Raising a lower bound one operator at a time: 9 electrons in 6 orbitals of the radical C[S](S)S with its S2–S4 bond stretched to 4.70 Å

The radical CH₅S₃ (SMILES C[S](S)S, with its heavy atoms numbered from the left), with its S2–S4 bond stretched from 2.23 to 4.70 Å. Bond lengths in Å: S2–S3 2.23. We keep 9 electrons in 6 localized ROHF/6-31G orbitals of the doublet, and freeze the other 50. Filled in the mean field: 1 = σ(S2–S3), 2 = p(S3), 3 = p(S2), 4 = p(S4). Half filled: 5 = p′(S4). Empty: 6 = σ*(S2–S3).

Let a_p and b_p remove an up and a down electron from orbital p, and E_pq = a_p†a_q + b_p†b_q. Then H = Σ h_pq E_pq + ½ Σ (pq|rs) (E_pq E_rs − δ_qr E_ps) is defined by these rounded integrals, with h_pq = h_qp and (pq|rs) = (qp|rs) = (rs|pq). Any others are set to zero. That can drop small repulsion integrals. With that and the rounding, this H is only a model of the active space. Energies are in millihartree.
h11 = −2687, h22 = −2208, h33 = −2303, h44 = −1835, h55 = −1853, h66 = −2210, h13 = −1, h14 = −1, h15 = 3, h16 = −46, h23 = −52, h25 = −1, h26 = −1, h35 = 5, h36 = −3, h45 = 7, h46 = 1, h56 = −2
(11|11) = 458, (11|22) = 351, (11|33) = 343, (11|44) = 94, (11|55) = 95, (11|66) = 404, (22|22) = 471, (22|33) = 212, (22|44) = 77, (22|55) = 78, (22|66) = 329, (33|33) = 476, (33|44) = 112, (33|55) = 114, (33|66) = 342, (44|44) = 467, (44|55) = 420, (44|66) = 98, (55|55) = 479, (55|66) = 99, (66|66) = 390
(12|12) = 20, (13|13) = 18, (16|16) = 115, (26|26) = 15, (36|36) = 17, (45|45) = 26
(11|15) = −2, (11|16) = −4, (11|23) = 6, (11|35) = −3, (11|46) = −2, (11|56) = 2, (22|15) = −2, (22|16) = −97, (22|35) = −2, (22|46) = −2, (22|56) = 2, (33|16) = 100, (33|35) = −4, (33|45) = −2, (44|15) = 2, (44|16) = 15, (44|35) = 3, (44|46) = 4, (44|56) = −3, (55|15) = 2, (55|16) = 16, (55|35) = 3, (55|46) = 3, (55|56) = −4, (66|15) = −2, (66|16) = 8, (66|35) = −3, (66|45) = −2, (66|46) = −2, (66|56) = 2
(12|13) = 7, (12|26) = −16, (12|36) = 3, (13|26) = −3, (13|36) = 16

E₀ is the lowest energy of this finite-basis H for 9 electrons with total spin 1/2. ⟨H⟩ is linear in the moments γ_pq = ⟨E_pq⟩ and Γ(pq|rs) = ⟨E_pq E_rs⟩ − δ_qr γ_ps, the spin-free one- and two-electron reduced density matrices (RDMs). As H is real, we can take the state to be real, with γ_pq = γ_qp and Γ(pq|rs) = Γ(rs|pq) = Γ(qp|sr). Minimizing ⟨H⟩ over all values of the moments that meet a chosen set of necessary conditions is a semidefinite program, and gives a lower bound (the variational 2-RDM method, or bootstrap).

Our operators are the excitations E_pq, the triplet excitations M_pq = √6 b_p†a_q, the singlet pairs S_pq = b_q a_p + b_p a_q, the triplet pairs T_pq = √6 a_q a_p, the hole pairs S† and T†, and c_p = √2 a_p and c†. The square roots only clear fractions. Averaging a state over all directions of its spin leaves γ and Γ unchanged, so we always do so, for trial states too. Then γ and Γ determine the averages of our operators' products. Normal ordering gives
⟨E_pq†E_rs⟩ = δ_pr γ_qs + Γ(qp|rs)
⟨M_pq†M_rs⟩ = 3δ_pr γ_qs − Γ(qp|rs) − 2Γ(qs|rp)
⟨S_pq†S_rs⟩ = Γ(pr|qs) + Γ(ps|qr)
⟨T_pq†T_rs⟩ = Γ(pr|qs) − Γ(ps|qr)
For holes, add 2δ_pq w_rs + 2δ_rs w_pq − δ_ps w_rq − δ_rq w_ps to each Γ(pq|rs), where w = δ − γ.

The N-representability conditions that we impose are:
- Sum rules, two for the number of electrons and one for the total spin: Σ γ_pp = 9, Σ_r Γ(pq|rr) = 8γ_pq and Σ Γ(pq|qp) = −24.
- Box bounds: 0 ≤ γ_pp ≤ 2, 0 ≤ Γ(pp|qq) ≤ 4, and any other γ is within ±1 and Γ within ±2.
- ⟨A†A⟩ ≥ 0 for each single operator A above.
- The square O†O has ⟨O†O⟩ ≥ 0 for every real combination O of the operators in a chosen basis, so that their moment matrix ⟨A†B⟩ is positive semidefinite. It has a block for each type of operator, and the constant 1 counts as type E. Complete blocks give the P (S, T), Q (S†, T†) and G (E, M) conditions.

This H is small enough to diagonalize, so we do that first. To make a trial state, we take the main kets of the exact lowest state, and optimize and round their amplitudes. This trial state, which we don't normalize, gives an upper bound. In its kets, pq creates the singlet pair a_p†b_q† + a_q†b_p†, pp creates a_p†b_p†, and a lone p creates a_p†.
ψ = 200|11 22 33 44 5⟩ + 143|11 22 33 55 4⟩ − 27|22 33 44 66 5⟩ − 19|22 33 55 66 4⟩ − 6|11 22 44 66 5⟩ − 5|11 33 44 66 5⟩ − 4|11 22 55 66 4⟩ + 3|11 22 36 44 5⟩ − 3|11 33 55 66 4⟩ + 2|11 22 36 55 4⟩ − 2|11 23 44 66 5⟩ − 2|11 23 55 66 4⟩
Its energy is U ≈ −11997.556, and its correlation energy, counted from its first ket, is 18.6. The orbitals hold 1.96, 2.00, 2.00, 1.66, 1.34 and 0.04 electrons. By the gap we mean U minus the lower bound, and by a gain or loss a rise or fall of the lower bound. We also solve with complete blocks beforehand, and use that bound and E₀ to judge our progress and decide when to stop.

We start from 93 operators, and add 1 by a quick search that, after each solve, takes the candidate with the highest estimated gain per operator. That gives this basis:
Complete blocks: c, c†
Block E: all but E12, E13, E21, E24, E25, E26, E31, E34, E36, E42, E43, E52, E53, E62 and E63
Block M: all but M12, M13, M21, M24, M25, M26, M31, M34, M35, M36, M42, M43, M52, M53, M62 and M63
Block S: all but S12, S13, S24, S25, S26, S34, S35 and S36
Block S†: all but S12†, S13†, S24†, S25†, S26†, S34†, S35† and S36†
Block T: T14, T15, T16, T23, T45, T46, T56
Block T†: T14†, T15†, T16†, T23†, T45†, T46†, T56†
The bound is then −11998.343.

At each step we look for single operators or small groups that would rule out the current minimizer, and shortlist them, mainly by cheap estimates that use ψ. We try each candidate by solving again, and keep the one that raises the bound most per operator. Those that we show or work through are picked afterwards: the winner, and a sample that favours large gains and violations. Choices are made before rounding, and ties or very near ties are broken arbitrarily. Gains, losses and computed bounds follow from the rounded gaps, so a very small gain or loss shows as zero. Moments, matrix entries, weights and other diagnostics are each rounded from unrounded values, so they can disagree in the last digits, or show as zero when small. Numbers are computed in floating point unless they are called proved. Proved bounds are rounded outwards, and the windows between them come from the printed numbers, as do percentages. By the minimizer we mean the optimal moments, taken near their analytic centre if they aren't unique.

The dual solution is a certificate: it writes ⟨H⟩ as the bound plus nonnegative terms, such as weighted squares. A term's slack is its value in ψ, so the slacks add up to the gap and show where the bound, or ψ, falls short. In a tight certificate, an operator's square can therefore have a large weight only if the operator nearly annihilates ψ. A certificate's split into squares isn't unique, so squares that we quote in different places can come from different splits. If a square averages to −v at the minimizer, forcing it up to zero should raise the bound by about kv²/2, where k is its stiffness. A new operator often gains more than that, since it allows other squares too. One extra solve gives the stiffness of every square: 1/k = gᵀ(∇²Φ)⁻¹g, where g is the gradient of that average with respect to the independent moments, and Φ = −μ Σ log det is the interior-point solver's barrier, summed over the blocks and scalar inequalities, at the central path's point with μ = gap/200.

Step 1. The gap is 0.787. We try 24 candidates, and show 11.
(a) The minimizer has γ36 = 0.100 (0.03 in ψ; coefficient −6 in ⟨H⟩, counting every term with this moment), Γ(34|46) = 0 (−0.023 in ψ; coefficient 0 in ⟨H⟩), γ33 = 1.99, γ66 = 0.045, Γ(34|43) = −1.66 and Γ(46|64) = −0.041. For O = E46 − 0.3 E43,
⟨O†O⟩ = [γ66 + Γ(46|64)] + 0.09[γ33 + Γ(34|43)] − 0.6[γ36 + Γ(34|46)] = 0.004 + 0.030 − 0.060 = −0.026, against 0.034 in ψ.
Adding E43 would give the enlarged matrix the lowest eigenvalue −0.027, whose eigenvector's square has stiffness 0.0073, which suggests a gain of less than 0.001. It gains 0.000.
(b) The minimizer has γ36 = 0.10 (0.03 in ψ; coefficient −6 in ⟨H⟩). For A = T13† and B = T16†,
⟨A†A⟩ = 6 − 3γ11 − 3γ33 + Γ(11|33) − Γ(13|31) = 0.00
⟨A†B⟩ = −3γ36 + Γ(11|36) − Γ(13|61) = −0.17, ⟨B†B⟩ = 6 − 3γ11 − 3γ66 + Γ(11|66) − Γ(16|61) = 0.00
So O = A + B has ⟨O†O⟩ = −0.34, against 0 in ψ.
Adding T13† would give eigenvalue −0.17 and stiffness 0.0011, so we expect less than 0.001. It gains 0.000.
(c) The minimizer has Γ(36|66) = 0.13 (0.00 in ψ; coefficient 0 in ⟨H⟩), Γ(36|63) = −0.04 and Γ(66|66) = 0.04. For O = E36 − 0.7 E66,
⟨O†O⟩ = [γ66 + Γ(36|63)] + 0.49[γ66 + Γ(66|66)] − 1.4Γ(36|66) = 0.005 + 0.042 − 0.182 = −0.135, against 0.042 in ψ.
Adding E36 would give eigenvalue −0.14 and stiffness 0.0023, so we expect less than 0.001. It gains 0.064.
Gains from other candidates: E53 → 0.063; M24 → 0.000; M25 → 0.000; M26 → 0.000; M36 → 0.000; M63 → 0.000; S36 → 0.000; T34† → 0.000.
We keep E36, which moves an electron from σ*(S2–S3) to p(S2). Since E36 puts an electron into the nearly full p(S2), it nearly annihilates ψ, and its square averages to only 0.0028 there. The new certificate has E36 in the square of E36 − 0.07 + …, with weight 25, and its cross terms with E36 supply −3.7 of the coefficient −6 of γ36 in ⟨H⟩.

Step 2. The gap is 0.723. We try 25 candidates, and show 12.
Slack in each block or other part of the certificate, leaving out any that rounds to zero: E 0.34, M 0.04, S 0.04, S† 0.15, T† 0.02, c† 0.13.
Terms with most slack, taking at most one from each block: the square of E16 + 0.67 E33 + 0.42 E55 − 3.34 + … with weight 229 has 0.16; the square of S33† + 0.86 S22† + 0.12 S11† + 0.1 S66† + … with weight 37 has 0.15.
(a) The minimizer has Γ(46|65) = −0.007 (0.009 in ψ; coefficient 0 in ⟨H⟩) and γ36 = 0.07 (0.03 in ψ; coefficient −6 in ⟨H⟩). For A = E56, B = E23, C = E46 and D = E53,
⟨A†A⟩ = γ66 + Γ(56|65) = 0.0135
⟨A†B⟩ = Γ(23|65) = −0.0006, ⟨B†B⟩ = γ33 + Γ(23|32) = 0.004
⟨A†C⟩ = Γ(46|65) = −0.0074, ⟨B†C⟩ = Γ(23|64) = 0.0002, ⟨C†C⟩ = γ66 + Γ(46|64) = 0.004
⟨A†D⟩ = γ36 + Γ(35|56) = 0.082, ⟨B†D⟩ = Γ(23|35) = −0.048, ⟨C†D⟩ = Γ(35|46) = −0.004, ⟨D†D⟩ = γ33 + Γ(35|53) = 0.67
So O = A − 0.8B + 0.7C − 0.2D has ⟨O†O⟩ = −0.012, against 0.051 in ψ.
Adding E53 would give eigenvalue −0.012 and stiffness 110, so we expect 0.008. It gains 0.063.
(b) The minimizer has Γ(22|36) = 0.14 (0.06 in ψ; coefficient 0 in ⟨H⟩) and Γ(36|36) = −0.09 (−0.06 in ψ; coefficient 17 in ⟨H⟩). For A = E36, B = E63 and C = E22,
⟨A†A⟩ = γ66 + Γ(36|63) = 0.0052
⟨A†B⟩ = Γ(36|36) = −0.093, ⟨B†B⟩ = γ33 + Γ(36|63) = 1.96
⟨A†C⟩ = Γ(22|36) = 0.144, ⟨B†C⟩ = Γ(22|36) = 0.14, ⟨C†C⟩ = γ22 + Γ(22|22) = 3.99
So O = A + 0.05B − 0.04C has ⟨O†O⟩ = −0.0049, against 0.0037 in ψ.
Adding E63 would give eigenvalue −0.0071 and stiffness 5700, so we expect 0.14. It gains 0.195.
Gains from other candidates: E25 → 0.000; M35 → 0.015; M36 → 0.000; M53 → 0.018; M63 → 0.145; S13† → 0.000; S34† → 0.001; T13† → 0.000; T24† → 0.000; T34† → 0.000.
We keep E63, which moves an electron from p(S2) to σ*(S2–S3).

Step 3. The gap is 0.528. We try 24 candidates, and show 8.
Slack by part: E 0.28, M 0.02, S 0.03, S† 0.09, T† 0.03, c† 0.08.
(a) The minimizer has Γ(22|35) = −0.080 (0.00 in ψ; coefficient −4 in ⟨H⟩), γ22 = 1.996, γ55 = 1.332, Γ(22|22) = 1.995, Γ(23|52) = 0, Γ(33|55) = 2.658 and Γ(35|53) = −1.32. For O = M22 − M35,
⟨O†O⟩ = [3γ22 − 3Γ(22|22)] + [3γ55 − 2Γ(33|55) − Γ(35|53)] + 2[Γ(22|35) + 2Γ(23|52)] = 0.003 + 0.000 − 0.160 = −0.157, against 0.005 in ψ.
Adding M35 would give eigenvalue −0.16 and stiffness 0.00040, so we expect less than 0.001. It gains 0.013.
(b) The minimizer has Γ(35|45) = 0.020 (0.000 in ψ; coefficient 0 in ⟨H⟩), Γ(55|55) = 0.664 (0.676 in ψ), γ33 = 1.995, γ44 = 1.668, Γ(33|44) = 3.327 and Γ(34|43) = −1.664. For O = S34† − S55†,
⟨O†O⟩ = [2 − γ33 − γ44 + Γ(33|44) + Γ(34|43)] + [4 − 4γ55 + 2Γ(55|55)] − 4Γ(35|45) = 0.000 + 0.000 − 0.080 = −0.080, against 0.0004 in ψ.
Adding S34† would give eigenvalue −0.065 and stiffness 0.0016, so we expect less than 0.001. It gains 0.001. The new minimizer satisfies this square mainly by moving Γ(35|45) from 0.020 to 0.
(c) The minimizer has Γ(46|65) = −0.008 (0.009 in ψ; coefficient 0 in ⟨H⟩). For A = E46, B = E56, C = E23 and D = E53,
⟨A†A⟩ = γ66 + Γ(46|64) = 0.0054
⟨A†B⟩ = Γ(46|65) = −0.0075, ⟨B†B⟩ = γ66 + Γ(56|65) = 0.0111
⟨A†C⟩ = Γ(23|64) = 0.0005, ⟨B†C⟩ = Γ(23|65) = −0.0010, ⟨C†C⟩ = γ33 + Γ(23|32) = 0.0046
⟨A†D⟩ = Γ(35|46) = −0.005, ⟨B†D⟩ = γ36 + Γ(35|56) = 0.052, ⟨C†D⟩ = Γ(23|35) = −0.047, ⟨D†D⟩ = γ33 + Γ(35|53) = 0.67
So O = A + B − 0.8C − 0.1D has ⟨O†O⟩ = −0.0050, against 0.042 in ψ.
Adding E53 would give eigenvalue −0.0080 and stiffness 220, so we expect 0.007. It gains 0.053.
Gains from other candidates: E24 → 0.000; M36 → 0.008; M52 → 0.000; S13† → 0.002; T34† → 0.000.
We keep E53, which moves an electron from p(S2) to p′(S4).

Step 4. The gap is 0.475. We try 25 candidates, and show 9.
Terms with most slack: the square of E16 + 0.7 E33 + 0.4 E55 − 3.31 + … with weight 232 has 0.16; the square of S22† + 0.75 S33† + 0.11 S11† + 0.08 S66† + … with weight 42 has 0.07.
(a) The minimizer has Γ(23|62) = 0 (−0.028 in ψ; coefficient 0 in ⟨H⟩), γ36 = 0.043 (0.028 in ψ; coefficient −6 in ⟨H⟩), γ33 = 2.00, γ66 = 0.04, Γ(23|32) = −1.99 and Γ(26|62) = −0.04. For O = E23 − E26,
⟨O†O⟩ = [γ33 + Γ(23|32)] + [γ66 + Γ(26|62)] − 2[γ36 + Γ(23|62)] = 0.010 + 0.000 − 0.086 = −0.076, against 0.0030 in ψ.
Adding E26 would give eigenvalue −0.042 and stiffness 0.0012, so we expect less than 0.001. It gains 0.039.
(b) The minimizer has Γ(34|46) = 0 (−0.023 in ψ; coefficient 0 in ⟨H⟩), γ33 = 1.995, γ66 = 0.044, Γ(34|43) = −1.660, Γ(34|53) = 0.457, Γ(35|46) = 0.008, Γ(35|53) = −1.33 and Γ(46|64) = −0.037. For O = E46 − 0.7 E43 + 0.5 E53,
⟨O†O⟩ = [γ66 + Γ(46|64)] + 0.49[γ33 + Γ(34|43)] + 0.25[γ33 + Γ(35|53)] − 1.4[γ36 + Γ(34|46)] + Γ(35|46) − 0.7Γ(34|53) = 0.007 + 0.164 + 0.166 − 0.060 + 0.008 − 0.320 = −0.035, against 0.0064 in ψ.
Adding E43 would give eigenvalue −0.027 and stiffness 0.0018, so we expect less than 0.001. It gains 0.000. The new minimizer satisfies this square mainly by moving Γ(34|46) from 0 to −0.038.
(c) For A = M33, B = M22 and C = M63,
⟨A†A⟩ = 3γ33 − 3Γ(33|33) = 0.0040
⟨A†B⟩ = −Γ(22|33) − 2Γ(23|32) = −0.0031, ⟨B†B⟩ = 3γ22 − 3Γ(22|22) = 0.003
⟨A†C⟩ = −3Γ(33|36) = −0.13, ⟨B†C⟩ = −Γ(22|36) − 2Γ(23|62) = −0.09, ⟨C†C⟩ = 3γ33 − 2Γ(33|66) − Γ(36|63) = 5.87
So O = A + 0.9B + 0.04C has ⟨O†O⟩ = −0.0066, against 0.0038 in ψ.
Adding M63 would give eigenvalue −0.0068 and stiffness 0.14, so we expect less than 0.001. It gains 0.010.
Gains from other candidates: M26 → 0.000; M31 → 0.000; M36 → 0.007; T12† → 0.000; T12†, T13† and T26† → 0.043; T13† → 0.000.
We keep E26, which moves an electron from σ*(S2–S3) to p(S3). Since E26 puts an electron into the nearly full p(S3), it nearly annihilates ψ, and its square averages to only 0.0014 there. The new certificate has E26 in the square of E36 + 0.17 E26 + 0.04 E63 − 0.04 + …, with weight 31, and its cross terms with E26 supply −0.48 of the coefficient −2 of γ26 in ⟨H⟩.

Step 5. The gap is 0.436. We try 25 candidates, and show 11.
(a) The minimizer has Γ(25|66) = 0.028 (0.000 in ψ; coefficient 0 in ⟨H⟩) and Γ(24|66) = 0.019 (0.000 in ψ; coefficient 0 in ⟨H⟩). For A = M26, B = M46 and C = M56,
⟨A†A⟩ = 3γ66 − 2Γ(22|66) − Γ(26|62) = 0.01
⟨A†B⟩ = −2Γ(24|66) − Γ(26|64) = −0.039, ⟨B†B⟩ = 3γ66 − 2Γ(44|66) − Γ(46|64) = 0.00
⟨A†C⟩ = −2Γ(25|66) − Γ(26|65) = −0.06, ⟨B†C⟩ = −2Γ(45|66) − Γ(46|65) = −0.01, ⟨C†C⟩ = 3γ66 − 2Γ(55|66) − Γ(56|65) = 0.07
So O = A + 0.8B + 0.6C has ⟨O†O⟩ = −0.11, against 0.057 in ψ.
Adding M26 would give eigenvalue −0.059 and stiffness 0.00033, so we expect less than 0.001. It gains 0.000.
(b) The minimizer has Γ(16|26) = −0.06 (0.00 in ψ; coefficient 0 in ⟨H⟩). For A = E26, B = E16, C = E61 and D = E62,
⟨A†A⟩ = γ66 + Γ(26|62) = 0.0029
⟨A†B⟩ = Γ(16|62) = 0.0085, ⟨B†B⟩ = γ66 + Γ(16|61) = 0.0364
⟨A†C⟩ = Γ(16|26) = −0.0581, ⟨B†C⟩ = Γ(16|16) = −0.263, ⟨C†C⟩ = γ11 + Γ(16|61) = 1.96
⟨A†D⟩ = Γ(26|26) = −0.067, ⟨B†D⟩ = Γ(16|26) = −0.058, ⟨C†D⟩ = γ12 + Γ(16|62) = 0.00, ⟨D†D⟩ = γ22 + Γ(26|62) = 1.96
So O = A + 0.8B + 0.14C + 0.06D has ⟨O†O⟩ = −0.0035, against 0.0050 in ψ.
Adding E62 would give eigenvalue −0.0055 and stiffness 320, so we expect 0.005. It gains 0.044.
Gains from other candidates: M21 → 0.000; M35 → 0.013; M36 → 0.005; M62 → 0.016; M63 → 0.042; S12 → 0.000; S13† → 0.002; T13† → 0.000; T24† → 0.000.
We keep E62, which moves an electron from p(S3) to σ*(S2–S3).

Step 6. The gap is 0.392. We try 24 candidates, and show 12.
Slack by part: single operators 0.005, E 0.248, M 0.020, S 0.018, S† 0.058, T† 0.025, c† 0.018.
(a) For A = M33, B = M22, C = M11 and D = M63,
⟨A†A⟩ = 3γ33 − 3Γ(33|33) = 0.0043
⟨A†B⟩ = −Γ(22|33) − 2Γ(23|32) = −0.0030, ⟨B†B⟩ = 3γ22 − 3Γ(22|22) = 0.0026
⟨A†C⟩ = −Γ(11|33) − 2Γ(13|31) = 0.0002, ⟨B†C⟩ = −Γ(11|22) − 2Γ(12|21) = 0, ⟨C†C⟩ = 3γ11 − 3Γ(11|11) = 0.0019
⟨A†D⟩ = −3Γ(33|36) = −0.123, ⟨B†D⟩ = −Γ(22|36) − 2Γ(23|62) = 0.000, ⟨C†D⟩ = −Γ(11|36) − 2Γ(13|61) = −0.078, ⟨D†D⟩ = 3γ33 − 2Γ(33|66) − Γ(36|63) = 5.87
So O = A + 0.7B + 0.6C + 0.03D has ⟨O†O⟩ = −0.0026, against 0.0015 in ψ.
Adding M63 would give eigenvalue −0.0028 and stiffness 0.22, so we expect less than 0.001. It gains 0.024.
(b) The minimizer has Γ(24|66) = 0.023 (0.000 in ψ; coefficient 0 in ⟨H⟩), Γ(44|66) = 0.081 (0.065 in ψ), γ66 = 0.043, Γ(22|66) = 0.081, Γ(26|62) = −0.041, Γ(26|64) = 0.000 and Γ(46|64) = −0.038. For O = M26 + M46,
⟨O†O⟩ = [3γ66 − 2Γ(22|66) − Γ(26|62)] + [3γ66 − 2Γ(44|66) − Γ(46|64)] − 2[2Γ(24|66) + Γ(26|64)] = 0.008 + 0.005 − 0.092 = −0.079, against 0.023 in ψ.
Adding M26 would give eigenvalue −0.072 and stiffness 0.00030, so we expect less than 0.001. It gains 0.000. The new minimizer satisfies this square mainly by moving Γ(24|66) from 0.023 to 0.000.
(c) The minimizer has γ24 = 0.018 (0.000 in ψ; coefficient 0 in ⟨H⟩). For A = T23† and B = T34†,
⟨A†A⟩ = 6 − 3γ22 − 3γ33 + Γ(22|33) − Γ(23|32) = 0
⟨A†B⟩ = 3γ24 + Γ(23|34) − Γ(24|33) = 0.029, ⟨B†B⟩ = 6 − 3γ33 − 3γ44 + Γ(33|44) − Γ(34|43) = 0
So O = A − B has ⟨O†O⟩ = −0.058, against 0.0012 in ψ.
Adding T34† would give eigenvalue −0.048 and stiffness 0.00075, so we expect less than 0.001. It gains 0.000.
Gains from other candidates: E13 → 0.000; E43 → 0.000; M24 → 0.000; M25 → 0.000; M36 → 0.004; M52 → 0.000; M62 → 0.010; S13† → 0.001; T12† → 0.000.
We keep M63, which moves an electron from p(S2) to σ*(S2–S3) and flips its spin. To see why M33 and M63 go together, note that M33|11 22 36 44 5⟩ = −M63|11 22 33 44 5⟩. These kets have amplitudes 3 and 200 in ψ, so they cancel in M33 + 0.015 M63. Its square averages to 0.00078 in ψ, against 0.0020 for M33 alone. The new certificate has M63 in the square of M33 + 0.91 M22 + 0.07 M23 + 0.019 M63 + …, with weight 21.

Step 7. The gap is 0.368. We try 24 candidates, and show 11.
(a) The minimizer has Γ(13|64) = 0.027 (0.000 in ψ; coefficient 0 in ⟨H⟩). For A = T16† and B = T34†,
⟨A†A⟩ = 6 − 3γ11 − 3γ66 + Γ(11|66) − Γ(16|61) = 0.000
⟨A†B⟩ = Γ(13|64) − Γ(14|63) = 0.027, ⟨B†B⟩ = 6 − 3γ33 − 3γ44 + Γ(33|44) − Γ(34|43) = 0.000
So O = A − B has ⟨O†O⟩ = −0.054, against 0.0012 in ψ.
Adding T34† would give eigenvalue −0.038 and stiffness 0.0015, so we expect less than 0.001. It gains 0.000. The new minimizer satisfies this square mainly by moving Γ(13|64) from 0.027 to 0.000.
(b) The minimizer has Γ(34|56) = −0.14 (0.01 in ψ; coefficient 0 in ⟨H⟩), γ33 = 2.00, γ36 = 0.04, γ66 = 0.04, Γ(34|43) = −1.66, Γ(34|53) = 0.46, Γ(35|53) = −1.33, Γ(35|56) = 0.00 and Γ(56|65) = −0.03. For O = E56 + 0.8 E43 − 0.5 E53,
⟨O†O⟩ = [γ66 + Γ(56|65)] + 0.64[γ33 + Γ(34|43)] + 0.25[γ33 + Γ(35|53)] + 1.6Γ(34|56) − [γ36 + Γ(35|56)] − 0.8Γ(34|53) = 0.01 + 0.22 + 0.17 − 0.22 − 0.04 − 0.37 = −0.23, against 0.018 in ψ.
Adding E43 would give eigenvalue −0.13 and stiffness 0.022, so we expect less than 0.001. It gains 0.001. The new minimizer satisfies this square mainly by moving Γ(34|56) from −0.14 to 0.01.
(c) The minimizer has γ25 = 0.021 (0.000 in ψ; coefficient −2 in ⟨H⟩) and Γ(13|55) = 0.023 (0.000 in ψ; coefficient 0 in ⟨H⟩). For A = M35, B = M32 and C = M15,
⟨A†A⟩ = 3γ55 − 2Γ(33|55) − Γ(35|53) = 0.003
⟨A†B⟩ = 3γ25 − Γ(23|35) − 2Γ(25|33) = 0.027, ⟨B†B⟩ = 3γ22 − 2Γ(22|33) − Γ(23|32) = 0.01
⟨A†C⟩ = −2Γ(13|55) − Γ(15|53) = −0.045, ⟨B†C⟩ = −2Γ(13|25) − Γ(15|23) = 0.00, ⟨C†C⟩ = 3γ55 − 2Γ(11|55) − Γ(15|51) = 0.06
So O = A − 0.6B + 0.5C has ⟨O†O⟩ = −0.056, against 0.025 in ψ.
Adding M35 would give eigenvalue −0.045 and stiffness 0.00040, so we expect less than 0.001. It gains 0.012.
Gains from other candidates: E13 → 0.000; M36 → 0.005; S36 → 0.000; S13† → 0.002; S34† → 0.000; S35† → 0.011; T12† → 0.000; T35† → 0.002.
We keep M35, which moves an electron from p′(S4) to p(S2) and flips its spin. The new certificate has M35 in the square of M33 + 0.49 M23 + 0.25 M35 + 0.06 M66 + …, with weight 3.3, and its cross terms with M35 supply −4.9 of the coefficient −8 of Γ(33|35) in ⟨H⟩.

Step 8. The gap is 0.356. We try 24 candidates, and show 11.
(a) The minimizer has Γ(34|56) = −0.08 (0.01 in ψ; coefficient 0 in ⟨H⟩). For A = M36, B = M45 and C = M55,
⟨A†A⟩ = 3γ66 − 2Γ(33|66) − Γ(36|63) = 0.01
⟨A†B⟩ = −2Γ(34|56) − Γ(36|54) = 0.17, ⟨B†B⟩ = 3γ55 − 2Γ(44|55) − Γ(45|54) = 1.01
⟨A†C⟩ = −2Γ(35|56) − Γ(36|55) = −0.01, ⟨B†C⟩ = −3Γ(45|55) = 1.38, ⟨C†C⟩ = 3γ55 − 3Γ(55|55) = 1.99
So O = A − 0.8B + 0.5C has ⟨O†O⟩ = −0.23, against 0.016 in ψ.
Adding M36 would give eigenvalue −0.19 and stiffness 0.014, so we expect less than 0.001. It gains 0.006.
(b) The minimizer has Γ(34|56) = −0.08 (0.01 in ψ; coefficient 0 in ⟨H⟩). For A = T35†, B = T46† and C = T56†,
⟨A†A⟩ = 6 − 3γ33 − 3γ55 + Γ(33|55) − Γ(35|53) = 0
⟨A†B⟩ = Γ(34|56) − Γ(36|54) = −0.06, ⟨B†B⟩ = 6 − 3γ44 − 3γ66 + Γ(44|66) − Γ(46|64) = 1.00
⟨A†C⟩ = 3γ36 + Γ(35|56) − Γ(36|55) = 0.04, ⟨B†C⟩ = −3γ45 + Γ(45|66) − Γ(46|65) = 1.39, ⟨C†C⟩ = 6 − 3γ55 − 3γ66 + Γ(55|66) − Γ(56|65) = 1.94
So O = A + 0.8B − 0.6C has ⟨O†O⟩ = −0.14, against 0.002 in ψ.
Adding T35† would give eigenvalue −0.084 and stiffness 0.032, so we expect less than 0.001. It gains 0.011.
Gains from other candidates: E13 → 0.000; E31 → 0.001; E43 → 0.000; M25 → 0.000; M26 → 0.002; M31 → 0.000; S13† → 0.003; S35† → 0.001; T24† → 0.000.
We keep T35†, which puts a triplet pair into p(S2) and p′(S4). The new certificate has T35† in the square of T35† + 0.21 T15† − 0.11 T23† + …, with weight 1.6, and its cross terms with T35† supply all of the coefficient −2 of γ13 in ⟨H⟩.

With 8 operators added, the bound is −11997.901 and the gap is 0.345. We stop here, because little is left to gain in this way.

To judge what completing one block would gain, we can add up kv²/2 over the negative eigenvectors that it would have at the last minimizer:
block | lowest eigenvalue | Σ kv²/2 | gain
E | −0.069 | <0.001 | 0.039
M | −0.15 | <0.001 | 0.126
S | −0.0084 | <0.001 | 0.000
S† | −0.083 | <0.001 | 0.082
T | 0.016 | 0 | 0.000
T† | −0.083 | <0.001 | 0.044
Completing every block, which gives all of P, Q and G, would leave a gap of 0.087. Adding the T1 and T2 conditions as well, ⟨O†O + OO†⟩ ≥ 0 for every cubic O, would leave 0.033.

To see which of the first 7 choices still matter, we take each out of the final basis in turn:
operators | gain when added | loss if removed now
E36 | 0.064 | 0.216
E63 | 0.195 | 0.039
E53 | 0.053 | 0.056
E26 | 0.039 | 0.076
E62 | 0.044 | 0.025
M63 | 0.024 | 0.021
M35 | 0.012 | 0.021

The sum-of-squares certificate for the conditions that we chose, rounded to rational numbers and verified in exact arithmetic, proves E₀ ≥ −11997.901. These are some of its main squares:
weight | operator | slack
247 | E16 + 0.65 E33 + 0.38 E55 − 3.12 + … | 0.154
173 | E44 + 0.99 E55 + 0.15 E33 − 3.37 + … | 0.011
32 | S11† + 0.13 S66† + 0.11 S23† − 0.1 S16† + … | 0.0004
30 | M16 + 0.31 M22 − 0.31 M33 − 0.13 M61 + … | 0.010
10 | S66 + 0.13 S11 + 0.04 S56 − 0.04 S46 + … | 0.016
0.57 | T46† − 0.72 T56† − 0.3 T14† − 0.13 T15† | 0.002
The sum E44 + E55 counts the electrons in p(S4) and p′(S4) together, and that number fluctuates much less than its parts: its variance is 0 in ψ, against 0.22 for E44 alone.

With the trial state, we have proved −11997.901 ≤ E₀ ≤ −11997.556, a window of 0.345, or 1.9% of ψ's correlation energy. Our earlier diagonalization gave E₀ ≈ −11997.589, so the lower bound is off by 0.312 and the upper by 0.033.